A one-dimensional cluster A₂BC with contact forces

The real line holds two bosons A of mass 2, one particle B of mass 1 and a fixed centre C. H = Σpᵢ²/2mᵢ + Σgᵢⱼδ(xᵢ − xⱼ) over six pairs (ħ = 1), where g(AA) = 1, g(AB) = −4, g(AC) = −2 and g(BC) = −1. Is A₂BC stable, and where is the bottom E of its spectrum?

Decimal bounds, including those on the margin of stability, are rounded outwards (lower ones down, upper ones up). Percentages come from the printed bounds.

A pair of reduced mass μ has the cusp exp(−κ|x|), with κ = −μg: κ(AA) = −1 × 1 = −1, κ(AB) = 4 × 2/3 = 8/3, κ(AC) = 2 × 2 = 4 and κ(BC) = 1 × 1 = 1. So AB is bound at −½ × 8/3 × 4 = −16/3, AC is bound at −½ × 4 × 2 = −4 and BC is bound at −½ × 1 × 1 = −1/2.

Share each particle's kinetic energy equally among its attractive pairs (two for A, three for B), which then have reduced masses μ(AB) = 12/7, μ(AC) = 4 and μ(BC) = 3. Dropping the AA repulsion leaves E ≥ −Σμg²/2 = −629/14 ≥ −44.9286.

Barta: E is at least the least Hψ/ψ of any positive ψ. The product ψ of the six cusps cancels every δ, and decays in each gap at the rate a = Σκ of the pairs spanning it. With vᵢ = −∂ᵢ ln ψ/mᵢ, the six orderings up to reflection have
ordering | a | v | Hψ/ψ = −Σ½mv² | probability, rounded to sum to 1
AABC | 17/3, 40/3, 9 | −17/6, −23/6, 13/3, 0 | −289/36 − 529/36 − 169/18 = −289/9 | 0.0818
AACB | 17/3, 40/3, 19/3 | −17/6, −23/6, 0, 19/3 | −289/36 − 529/36 − 361/18 = −385/9 | 0.1162
ABAC | 17/3, 20/3, 9 | −17/6, −1, −7/6, 0 | −289/36 − 1/2 − 49/36 = −89/9 | 0.1635
ABCA | 17/3, 20/3, 17/3 | −17/6, −1, 0, 17/6 | −289/36 − 1/2 − 289/36 = −149/9 | 0.2598
ACAB | 17/3, 20/3, 19/3 | −17/6, 0, 1/6, 19/3 | −289/36 − 1/36 − 361/18 = −253/9 | 0.2324
BAAC | 19/3, 20/3, 9 | −19/3, −1/6, −7/6, 0 | −361/18 − 1/36 − 49/36 = −193/9 | 0.1463
The least value, in AACB, proves E ≥ −385/9 ≥ −42.7778. The probabilities go as 1/Πa, and averaging with their unrounded values gives E ≤ −45791/1975 ≤ −23.1853.

The v need not be a gradient. Squaring ∂ᵢ + mᵢvᵢ proves E ≥ −max Σ½mv² whenever the separation speeds of two neighbours, before and after their exchange, add up to at least −2g: −2 for AA, 8 for AB, 4 for AC and 2 for BC. The centre C keeps v = 0. The optimum rounds to this, with v reversed and negated in mirror images.
ordering | v | Σ½mv²
AABC | −2.75, −3.75, 2.52, 0 | 24.8002
AACB | −2.15, −3.15, 0, 4.52 | 24.7602
ABAC | −4.51, −2.68, −0.95, 0 | 24.8338
ABCA | −3.87, −1, 0, 3.05 | 24.7794
ACAB | −2.5, 0, 0.85, 5.98 | 24.8527
BAAC | −6.67, −0.5, −1.5, 0 | 24.74445
In ACAB, for instance, AC has 2.5 + 1.5 = 4 with CAAB, CA has 0.85 + 3.15 = 4 with AACB and AB has 5.13 + 2.87 = 8 with ACBA. Hence E ≥ −24.8527.

For an upper bound, let the rate in a gap depend freely on the two groups that it separates: a = 6.2 for A–ABC, 5.9 for B–A₂C, 10.3 for C–A₂B, 12.9 for A₂–BC and 7.7 for AB–AC.
ordering | probability | v | Σ½mv² | contacts Σga
AABC | 0.0841 | −3.1, −3.35, 2.6, 0 | 24.21 | 6.2 − 51.6 − 10.3 = −55.7
AACB | 0.1468 | −3.1, −3.35, 0, 5.9 | 38.24 | 6.2 − 25.8 − 5.9 = −25.5
ABAC | 0.1409 | −3.1, −1.5, −1.3, 0 | 12.43 | −24.8 − 30.8 − 20.6 = −76.2
ABCA | 0.2341 | −3.1, −1.5, 0, 3.1 | 20.35 | −24.8 − 7.7 − 12.4 = −44.9
ACAB | 0.2460 | −3.1, 0, 0.9, 5.9 | 27.83 | −12.4 − 15.4 − 23.6 = −51.4
BAAC | 0.1481 | −5.9, −0.9, −1.3, 0 | 19.91 | −23.6 + 7.7 − 20.6 = −36.5
The unrounded entries give E ≤ −23.7690, and sums of 3, 8 and 24 such functions, with identical particles told apart and then symmetrized, give −23.8937, −24.1072 and −24.1728 (1.4 s).

Against E ≤ −24.1728, relative gaps are 86% for shared kinetic energy, 77% for Barta and 2.6% for the unrounded v, whose bound is −24.7983 (60 ms). Dropping the AA repulsion lowers that to −27.454. Uncertified, the optimum's multipliers (and the trial state) give probability 0.276 (0.264) to ACAB, 0.213 (0.226) to ABCA and 0.200 (0.168) to AACB, the trial state's three likeliest orderings, while ⟨δ⟩ is 2.33 (2.51) for AA, 3.63 (3.49) for AB, 4.80 (4.84) for AC and 3.67 (3.54) for BC.

The same bound on the fragments gives thresholds of at least −12.4799 for A + ABC, at least −11.0896 for C + A₂B, −28/3 for AB + AC, at least −6.3776 for B + A₂C and −1/2 for A₂ + BC. So A₂BC is stable, by at least 11.6929, or about 48% of |E|.